18 spin-polarized electrons on Haldane's sphere at 2l = 28 with V₁ and V₃ repulsion

N = 18 spin-polarized electrons share the 29 orbitals of one Landau level on a sphere, a finite shell with l = 14. That is one flux quantum above the value 2l = (5/3) N − 3 of the Read–Rezayi ν = 3/5 state. With n_m the number of pairs of angular momentum 2l − m (m odd), and Haldane's pseudopotentials V_m as coefficients,
H = n₁ + n₃.
Bound the ground-state energy E.

Bounds are rounded outwards (lower ones down, upper ones up), and the certificate's constant down. Gaps come from the printed numbers, and the shares of the excess are rounded to sum to 100%.

The 14 numbers n_m ≥ 0 sum to 153. Spread evenly over the pair states they give 39.95, the mean energy of all 3.5×10⁷ states. The occupations 00111111111000000011111111100 of the L_z orbitals give E ≤ 34.86. An unrestricted determinant (0.2 s) gives E ≤ 34.58. Gaps to the best upper bound are given as shares of the 5.37 gained below that mean.

Minimizing ⟨H⟩ over mean n_m, under conditions that every state obeys, bounds E from below. The rank-k density multipole has the square G_k = 18 + 2 Σ R_k(m) n_m ≥ 0, where the 6j symbol in R_k(m) = 29(−1)^m{14 14 28−m; 14 14 k} makes it a polynomial in x = (28 − m)(29 − m)/420 − 1: R₁ = x, R₂ = (420 x² + x − 140)/279. The eleven holes form h_m = n_m − (7/29) w_m ≥ 0 pairs in a channel of w_m states, so n₁ ≥ 385/29, n₃ ≥ 357/29, n₅ ≥ 329/29 and so on.
The G_k with k ≤ 2 leave the bound at the trivial 0.
With G₁, …, G₃ alone, the minimum 14.81 has n₁ ≈ 14.82, n₅ ≈ 71.67, n₁₅ ≈ 18.75 and n₁₇ ≈ 47.76, where R₃ ≈ 0.094, −0.401, 0.399, 0.227 and G₁ = G₂ = G₃ = 0. Dually, with rounded multipliers, every V_m ≥ 0.1924 + 0.5991 R₁ + 0.6254 R₂ + 0.4003 R₃, and Σ R_k n_m ≥ −9, so E ≥ 153·0.1924 − 9·1.6248 ≥ 14.81.
With G₁, …, G₄ alone, the minimum 17.43 has n₁ ≈ 17.44, n₅ ≈ 62.98, n₁₃ ≈ 23.45, n₁₅ ≈ 37.82 and n₂₇ ≈ 11.32, where R₄ ≈ −0.214, 0.031, −0.159, −0.378, 0.952 and G₁ = G₂ = G₃ = G₄ = 0. Dually, again with rounded multipliers, every V_m ≥ 0.2217 + 0.5809 R₁ + 0.6544 R₂ + 0.4455 R₃ + 0.1513 R₄, so E ≥ 153·0.2217 − 9·1.8321 ≥ 17.43.
With G₁, …, G₈ alone, the minimum 20.78 has n₁ ≈ 20.79, n₅ ≈ 46.03, n₉ ≈ 22.07, n₁₁ ≈ 24.56, n₁₇ ≈ 10.16, n₁₉ ≈ 23.35 and n₂₇ ≈ 6.05, where R₈ ≈ −0.334, −0.300, 0.238, −0.158, 0.329, 0.087, 0.829 and G₁ = G₂ = G₃ = G₆ = G₇ = G₈ = 0.
With G₁, …, G₁₀ alone, the minimum 24.75 has n₁ ≈ 17.31, n₃ ≈ 7.44, n₅ ≈ 42.42, n₇ ≈ 2.08, n₉ ≈ 30.16, n₁₅ ≈ 20.74, n₁₇ ≈ 14.38, n₁₉ ≈ 0.328 and n₂₁ ≈ 18.14, where R₁₀ ≈ −0.142, −0.244, 0.176, 0.006, −0.224, −0.277, −0.038, 0.324, 0.040 and G₁ = G₂ = G₃ = G₆ = G₇ = G₈ = G₉ = G₁₀ = 0.
Each row gives the bound, and the multipole that its minimum violates most, both from unrounded n_m.
conditions | E ≥ | gap | worst multipole | time
G_k, k ≤ 2 | 0.00 | 644% | G₃ = −129 | <1 ms
G_k, k ≤ 3 | 14.81 | 368% | G₇ = −49 | 1 ms
G_k, k ≤ 4 | 17.43 | 319% | G₇ = −61 | 2 ms
G_k, k ≤ 5 | 17.43 | 319% | G₇ = −61 | 2 ms
G_k, k ≤ 6 | 17.43 | 319% | G₇ = −61 | 2 ms
G_k, k ≤ 8 | 20.78 | 257% | G₉ = −45 | 2 ms
G_k, k ≤ 10 | 24.75 | 183% | G₁₃ = −18 | 6 ms
G_k, k ≤ 12 | 24.75 | 183% | G₁₃ = −18 | 6 ms
G_k, k ≤ 16 | 25.69 | 166% | G₂₁ = −5.2 | 6 ms
G_k, k ≤ 20 | 25.97 | 160% | G₂₁ = −7.3 | 8 ms
G_k, k ≤ 28 | 26.12 | 158% | all ≥ 0 | 10 ms
all G_k, holes | 28.57 | 112% | all ≥ 0 | 20 ms

A rounded certificate for the full linear program subtracts
0.3098 G₁ + 0.2729 G₂ + 0.1533 G₃ + 0.0381 G₇ + 0.0038 G₈ + 0.0549 G₁₄ + 0.0843 G₁₅ + 0.0777 G₁₆ + 0.0247 G₁₇ + 0.5628 h₃ + 0.0506 h₂₃ + 0.1437 h₂₅ + 0.1542 h₂₇
from H, leaving the constant −10.93393 and pair energies ≥ 0.25803. So E ≥ 153·0.25803 − 10.93393 ≥ 28.54. The best trial state's excess of 6.04 over that sits, by unrounded values, in h₃ (32%), G₃ (11%), G₁₅ (10%), G₂ (10%), G₁₆ (9%) and G₁₄ (7%), with the other 21% in smaller terms. The unrounded certificate, which isn't printed, proves the stronger 28.57.

For cubic O, O†O + OO† has no three-body part, so it constrains the n_m too. Its positivity for O = a†a†a† (T1: 37 blocks up to 5×5, 50 ms) gives 28.93 (gap 105%). Adding O = a†a†a (T2: 41 blocks up to 14×14, 0.2 s) gives 31.48 (gap 58%). In all, 31.48 ≤ E ≤ 34.58, with the lower bound from the run with T2, whose own certificate isn't printed.

The mean n_m for m ≤ 19 at each optimum, and the structure factor from all the unrounded n_m (uncertified):
m | x | spread evenly | linear program | + T1, T2 | best trial
1 | 0.80 | 20.73 | 16.26 | 18.70 | 18.84
3 | 0.55 | 19.22 | 12.31 | 12.78 | 15.73
5 | 0.31 | 17.71 | 32.86 | 24.10 | 18.56
7 | 0.10 | 16.20 | 16.85 | 16.32 | 18.68
9 | −0.10 | 14.70 | 9.83 | 17.72 | 17.29
11 | −0.27 | 13.19 | 10.57 | 13.89 | 14.40
13 | −0.43 | 11.68 | 11.07 | 9.56 | 11.17
15 | −0.57 | 10.17 | 8.58 | 9.51 | 8.75
17 | −0.69 | 8.67 | 11.46 | 8.66 | 7.29
19 | −0.79 | 7.16 | 12.98 | 6.23 | 6.46
G_k/18 for k = 1, …, 12, linear program: 0, 0, 0, 0.22, 1.93, 0.52, 0, 0, 0.17, 1.29, 0.94, 0.72.
+ T1, T2: 0.01, 0.07, 0.16, 1.08, 0.62, 0.36, 0.21, 0.19, 0.34, 0.57, 1.04, 0.69.
Best trial: 0.05, 0.12, 0.23, 1.11, 0.30, 0.34, 0.37, 0.40, 0.45, 0.51, 0.54, 0.53.

Adding ⟨H⟩ ≤ 34.58 and extremizing each quantity proves that every ground state has 14.99 ≤ ⟨n₁⟩ ≤ 21.11, 12.41 ≤ ⟨n₃⟩ ≤ 19.59, 2.17 ≤ ⟨G₄⟩ ≤ 27.18 and G₁ ≤ 8.25. As L(L + 1) = 210 G₁, its angular momentum is L ≤ 41, out of a possible 99.